Bose–Hubbard model on the chain at fixed chemical potential: moment bootstrap

Each site of the infinite chain holds any number of bosons, n = b†b. A site has 2 neighbours.
H = −Σ_⟨ij⟩ (b_i†b_j + h.c.) + 5 Σ n_i(n_i − 1) − 7 Σ n_i.
Bound e, the lowest energy per site over all particle numbers.

Bounds and proved ranges are rounded outwards (lower ends down, upper ends up). Gaps come from the rounded bounds.

For a first lower bound, dropping (b_i − b_j)†(b_i − b_j) ≥ 0 from every bond leaves 5n(n − 1) − 9n on each site. For n = 0, 1, 2, … this convex function starts 0, −9, −8, 3, so e ≥ −9.

Trial states give the upper bounds −7.268 from a mean-field product with ⟨n⟩ = 1.20 and |⟨b⟩| = 0.77; −7.420 from a product of clusters of 4 sites; −7.439, −7.494, −7.498 and −7.498 from matrix-product states of bond dimension 2, 4, 8 and 12.

The bootstrap works with the moments of a large periodic lattice's ground state, which stays a ground state when averaged over the space group, complex conjugation and the global phase. Let 1 be a neighbour of site 0, and average over the choices. Then
e = −7⟨n⟩ + 5⟨b†²b²⟩ − 2⟨b₀†b₁⟩.
Minimizing this under constraints that the ground state obeys gives a lower bound. For any operators O, the matrix ⟨O†O′⟩ is positive (positivity), and ⟨[H, O]⟩ = 0 (stationarity). As no O can lower the energy, the matrix G(O, O′) = ½⟨O†[H, O′] + O′†[H, O]⟩ is positive too (stability). For example,
G(b, b) = 7⟨n⟩ − 10⟨b†²b²⟩ + 2⟨b₀†b₁⟩
G(b†, b†) = −7 + 13⟨n⟩ + 10⟨b†²b²⟩ − 2⟨b₀†b₁⟩
G(n, n) = 2⟨b₀†b₁⟩
G(b², b²) = 4⟨b†²b²⟩ − 20⟨b†³b³⟩ + 4⟨b₀†²b₀b₁⟩
G(b†b², b†b²) = −3⟨b†²b²⟩ − 23⟨b†³b³⟩ − 10⟨b†⁴b⁴⟩ + 4⟨b₀†²b₀b₁⟩ + 2⟨b₀†³b₀²b₁⟩
G(b†², b†²) = −8 + 104⟨n⟩ + 116⟨b†²b²⟩ + 20⟨b†³b³⟩ − 8⟨b₀†b₁⟩ − 4⟨b₀†²b₀b₁⟩
G(b, b†b²) = −3⟨b†²b²⟩ − 10⟨b†³b³⟩ + 2⟨b₀†²b₀b₁⟩

The first rung is positivity for the operators 1, b₀², b₀³, and b, b† and n on site 0 and its 2 neighbours. Later rungs add stationarity and stability, which grow with the moments in use, and these groups of operators with their adjoints (not counting any that the first rung has):
hops (16 operators): b_i†b_j, n_j on bonds with an end within two steps
far (24 operators): b within seven steps
two-step (6 operators): b_i†b_k for two-step paths that contain site 0
cubics (70 operators): b_i, n_i b_i, n_i b_j, b_i†b_j² on the hops' bonds
pairs (25 operators): b_i², b_i b_j there
quartics (37 operators): b_i†²b_i², b_i†²b_i b_j, n_i n_j there
integers: ⟨O†(n₀ − m)(n₀ − m − 1)O′⟩ is positive, for m = 0…3 and O of degree 2 or less
Each dual certificate is checked in interval arithmetic. Its residual is controlled by a priori bounds ⟨b†ᵏbᵏ⟩ ≤ 1.9, 1.8, 0.84, 0.38, … for k = 1, 2, …, which follow from G(bᵏ, bᵏ) ≥ 0.

Each row keeps the earlier constraints. Where there was a choice, the first column shows the gap that each candidate would leave, and the best was taken. Gaps to −7.498 are relative to the size of the best trial state's hopping energy, which is 1.42.
gap if added | added | moments | largest matrix | e ≥ | gap | seconds (other candidates excluded)
– | first rung | 7 | 4 | −9.801 | 162% | 0.02
– | stationarity and stability | 10 | 4 | −9.801 | 162% | 0.02
hops 30%, far 162%, two-step 121%, cubics 51%, pairs 162%, quartics 89%, integers 106% | hops | 65 | 20 | −7.926 | 30% | 0.05
far 30%, two-step 28%, cubics 28%, pairs 29%, quartics 10%, integers 30% | quartics | 200 | 57 | −7.646 | 10% | 0.3
far 10%, two-step 8.4%, cubics 8.8%, pairs 10%, integers 8.6% | two-step | 297 | 63 | −7.617 | 8.4% | 0.3
far 8.4%, cubics 7.4%, pairs 8.2%, integers 7.1% | integers | 378 | 63 | −7.599 | 7.1% | 0.6
far 7.1%, cubics 6.1%, pairs 6.6% | cubics | 778 | 63 | −7.584 | 6.1% | 2
far 6.1%, pairs 5.8% | pairs | 851 | 63 | −7.581 | 5.8% | 3
– | far | 956 | 63 | −7.581 | 5.8% | 4
The last rung has 93 stationarity equations. Its gap is 25% without stability, 10% without hops, 8.3% without quartics, 7.4% without integers, 6.8% without two-step, 6.6% without cubics, 6.3% without stationarity, 6.1% without pairs and still 5.8% without far.

Some optimal moments of the first and last rungs follow. They are uncertified, and quantities at an optimum use their unrounded values. Extremizing a moment on the last rung, with the energy held below the best trial state's, proves a range for it. A dash marks a first-rung moment that isn't in e.
moment | first rung | last rung | proved range
⟨n⟩ | 1.40 | 1.23 | 1.07 to 1.37
⟨b†²b²⟩ | 0.56 | 0.51 | 0.21 to 0.78
⟨b₀†b₁⟩ | 1.40 | 0.77 | 0.51 to 0.94
⟨n₀n₁⟩ | – | 1.42 | 1.11 to 1.75
⟨b†³b³⟩ | – | 0.020 | 0.004 to 0.051
At the last optimum, G(b, b†b²)² ≤ G(b, b) G(b†b², b†b²) reads 0.431² ≤ 5.05 × 0.699. The density is strictly between 1 and 2, which excludes a Mott insulator of integer filling. In all, −7.581 ≤ e ≤ −7.498. Fitted to the last rung's moments, the operator A ≈ b₀ + 2.46n₀b₀ − 0.82 Σ_j b_j + 0.14n₀ Σ_j b_j − 1.04 Σ_j n_j b_j has ⟨A†A⟩ = 0.060 before rounding, against 1.2 for its first term alone, so its square is a nearly tight constraint.

With stationarity, stability, hops, quartics and two-step added, at other chemical potentials:
coefficient of Σ n | e ≥ | trial state's e | ⟨n⟩
−2 | −2.53 | −2.39 | 0.79 to 1.02
−9/2 | −4.929 | −4.895 | 0.93 to 1.05
−19/2 | −11.15 | −10.95 | 1.35 to 1.81
−12 | −15.52 | −15.22 | 1.62 to 2.05